Order of two Bloch levels at Γ in a hexagonal lattice with plane group p6

A particle in the infinite continuum has H = −∇² + V, with

V = 1.5 C₁ + 2.5 C₂
C₁ = cos(3x − y) + cos(2x − 3y) + cos(x + 2y)
C₂ = cos(3x − 2y) + cos(2x + y) + cos(x − 3y)

The coordinates are the phases bᵢ·r of the cell's reciprocal basis, so ∇² = ∂x² + ∂x∂y + ∂y², with energies in units of ħ²b₁²/2m. Reciprocal vectors G = (h, j) have integer entries, and |G|² = h² + hj + j².

At Bloch vector k = (0, 0), sector A is even under (x, y) → (y, −x + y). Sector B is odd under (y, −x + y). Bound their lowest levels, E_A and E_B, and Δ = E_B − E_A.

Bounds are rounded outwards (lower ones down, upper ones up). Percentages and bounds on Δ come from the printed numbers.

Term by term V ≥ −(1.5×3 + 2.5×3) = −12, and subdividing the cell proves V ≥ v = −6.01.

Sector A has symmetrized waves of kinetic energy 0, 1, 3, …, of which eleven are needed.

function | kinetic energy t | mean square
f₁ = 1 | 0 | 1
f₂ = cos x + cos y + cos(x − y) | 1 | 3/2
f₃ = cos(2x − y) + cos(x − 2y) + cos(x + y) | 3 | 3/2
f₄ = cos(3x − y) + cos(2x − 3y) + cos(x + 2y) | 7 | 3/2
f₅ = cos(3x − 2y) + cos(2x + y) + cos(x − 3y) | 7 | 3/2
f₆ = cos(4x − 2y) + cos(2x − 4y) + cos(2x + 2y) | 12 | 3/2
f₇ = cos 4x + cos 4y + cos(4x − 4y) | 16 | 3/2
f₈ = cos(5x − y) + cos(4x − 5y) + cos(x + 4y) | 21 | 3/2
f₉ = cos 5x + cos 5y + cos(5x − 5y) | 25 | 3/2
f₁₀ = cos(6x − 3y) + cos(3x − 6y) + cos(3x + 3y) | 27 | 3/2
f₁₁ = cos(6x − 4y) + cos(4x + 2y) + cos(2x − 6y) | 28 | 3/2

C₁f₁ = f₄
C₂f₁ = f₅
Vf₁ = 1.5 f₄ + 2.5 f₅
C₁f₅ = (1/2) f₂ + (1/2) f₃ + (1/2) f₆ + (1/2) f₇ + (1/2) f₉ + (1/2) f₁₀
C₂f₅ = (3/2) f₁ + f₅ + f₈ + (1/2) f₁₁
Vf₅ = 3.75 f₁ + 0.75 f₂ + 0.75 f₃ + 2.5 f₅ + 0.75 f₆ + 0.75 f₇ + 2.5 f₈ + 0.75 f₉ + 0.75 f₁₀ + 1.25 f₁₁

So f₁ has energy θ = 0, and squared couplings (after normalization) w₄ = 1.5²×(3/2) = 3.375 and w₅ = 2.5²×(3/2) = 9.375. Orthogonal to f₁ and f₅, H ≥ t + v ≥ 1 − 6.01 = −5.01. So E = −5.06 is a lower bound if the Schur complement of H − E on f₁ and f₅ is nonnegative. Each other function lowers that by at most the product of its couplings over t + v − E, which leaves [[a, b], [b, c]], with
a = 5.06 − 3.375/6.05 ≥ 4.502
c = 21.84 − 0.84375/0.05 − 0.84375/2.05 − 0.84375/11.05 − 0.84375/15.05 − 9.375/20.05 − 0.84375/24.05 − 0.84375/26.05 − 2.34375/27.05 ≥ 3.799
b = 3.75
As a > 0 and ac ≥ b², E_A ≥ −5.06. From above, f₁ + u f₅ has energy (7.5 u + 14.25 u²)/(1 + 1.5 u²), and u = −0.24 gives E_A ≤ −0.90.

Sector B starts at t = 1, 3, 4, …, of which 13 are needed.

function | t | mean square
g₁ = sin x − sin y − sin(x − y) | 1 | 3/2
g₂ = sin(2x − y) − sin(x − 2y) − sin(x + y) | 3 | 3/2
g₃ = sin 2x − sin 2y − sin(2x − 2y) | 4 | 3/2
g₄ = sin(3x − y) − sin(2x − 3y) − sin(x + 2y) | 7 | 3/2
g₅ = sin(3x − 2y) − sin(2x + y) − sin(x − 3y) | 7 | 3/2
g₆ = sin 3x − sin 3y − sin(3x − 3y) | 9 | 3/2
g₇ = sin(4x − 2y) − sin(2x − 4y) − sin(2x + 2y) | 12 | 3/2
g₈ = sin(4x − y) − sin(3x − 4y) − sin(x + 3y) | 13 | 3/2
g₉ = sin(4x − 3y) − sin(3x + y) − sin(x − 4y) | 13 | 3/2
g₁₀ = sin(5x − 2y) − sin(3x − 5y) − sin(2x + 3y) | 19 | 3/2
g₁₁ = sin(5x − 3y) − sin(3x + 2y) − sin(2x − 5y) | 19 | 3/2
g₁₂ = sin(5x − y) − sin(4x − 5y) − sin(x + 4y) | 21 | 3/2
g₁₃ = sin(5x − 4y) − sin(4x + y) − sin(x − 5y) | 21 | 3/2

C₁g₁ = −(1/2) g₂ + (1/2) g₃ + (1/2) g₅ − (1/2) g₆ − (1/2) g₇ + (1/2) g₈
C₂g₁ = (1/2) g₂ + (1/2) g₃ − (1/2) g₄ − (1/2) g₆ + (1/2) g₇ − (1/2) g₉
Vg₁ = 0.5 g₂ + 2 g₃ − 1.25 g₄ + 0.75 g₅ − 2 g₆ + 0.5 g₇ + 0.75 g₈ − 1.25 g₉
C₁g₃ = (1/2) g₁ − (1/2) g₂ − (1/2) g₆ + (1/2) g₉ − (1/2) g₁₁ + (1/2) g₁₂
C₂g₃ = (1/2) g₁ + (1/2) g₂ − (1/2) g₆ − (1/2) g₈ + (1/2) g₁₀ − (1/2) g₁₃
Vg₃ = 2 g₁ + 0.5 g₂ − 2 g₆ − 1.25 g₈ + 0.75 g₉ + 1.25 g₁₀ − 0.75 g₁₁ + 0.75 g₁₂ − 1.25 g₁₃

Here θ = 1, and w₂ = 0.5² = 0.25, w₃ = 2² = 4, w₄ = 1.25² = 1.5625, w₅ = 0.75² = 0.5625, w₆ = 2² = 4, w₇ = 0.5² = 0.25, w₈ = 0.75² = 0.5625 and w₉ = 1.25² = 1.5625. Keeping g₁ and g₃, with E = −3.12 below 3 − 6.01:
a = 4.12 − 0.25/0.11 − 2.125/4.11 − 4/6.11 − 0.25/9.11 − 2.125/10.11 ≥ 0.437
c = 7.12 − 0.25/0.11 − 4/6.11 − 2.125/10.11 − 2.125/16.11 − 2.125/18.11 ≥ 3.733
|b| = |2 − 0.25/0.11 − 4/6.11 + 1.875/10.11| ≤ 0.742
As a > 0 and ac ≥ b², E_B ≥ −3.12. From above, g₁ + u g₃ has energy (1 + 4 u + 4 u²)/(1 + u²), and u = −0.5 gives E_B ≤ 0.00.

So far −2.22 ≤ Δ ≤ 5.06, which leaves the order open. Now let P project on a sector's n functions of least kinetic energy, listed above or not. Ritz's upper bound ignores the rest. Schur's lower bound keeps the couplings to them, but lowers V to −6.01 among them. Aronszajn's lowers W = V + 6.01 ≥ 0 to WP(PWP)⁻¹PW, and also bounds the second level, which Temple's inequality needs.

sector | n | Ritz (upper) | Schur | Aronszajn | Temple | (upper − best lower)/splitting | time
A | 1 | 0.00 | −5.02 | −5.02 | no bound | 676% | 3 ms
A | 3 | −0.23 | −3.93 | −2.54 | no bound | 311% | 3 ms
A | 7 | −1.36 | −1.50 | −1.48 | −6.91 | 16% | 4 ms
A | 16 | −1.432 | −1.446 | −1.445 | −2.004 | 1.8% | 4 ms
A | 36 | −1.442909 | −1.442927 | −1.442927 | −1.444744 | 0.0024% | 5 ms
A | 80 | −1.44292504 | −1.44292505 | −1.44292506 | −1.44292528 | 1.3×10⁻⁶% | 13 ms
B | 1 | 1.00 | −3.51 | −3.05 | no bound | 545% | 3 ms
B | 3 | −0.01 | −1.48 | −1.17 | −14.90 | 156% | 3 ms
B | 7 | −0.43 | −0.88 | −0.80 | −2.22 | 50% | 3 ms
B | 16 | −0.690 | −0.703 | −0.703 | −0.811 | 1.8% | 4 ms
B | 37 | −0.700376 | −0.700387 | −0.700387 | −0.700629 | 0.0015% | 5 ms

Hence 0.74253804 ≤ Δ ≤ 0.74254905, and A is lower. Among all the levels at this k (uncertified), E_A is band 1 and E_B is band 5.

First-order perturbation theory gives Δ = 1. Second order gives 0 − 12.75/7 ≈ −1.821 for A, which is provably too low, by about 51% of |Δ|. For B it gives 1 − 0.25/2 − 4/3 − 2.125/6 − 4/8 − 0.25/11 − 2.125/12 ≈ −1.512, which is provably too low, by about 109% of |Δ|.

Against E_A ≈ −1.4429, at n = 7 the Ritz value, −1.3641, is 0.0788 too high and the Schur bound, −1.4929, is 0.0500 too low. The omitted part of the state has mean kinetic energy 19 and mean potential 0.5 (uncertified), where the bound assumes −6.01. Giving every omitted function the least of their kinetic energies, 12, makes the Schur bound −1.6415, which multiplies its error by 4.0. Using the floor −12 instead makes the Schur bound −2.3099, which multiplies its error by 17.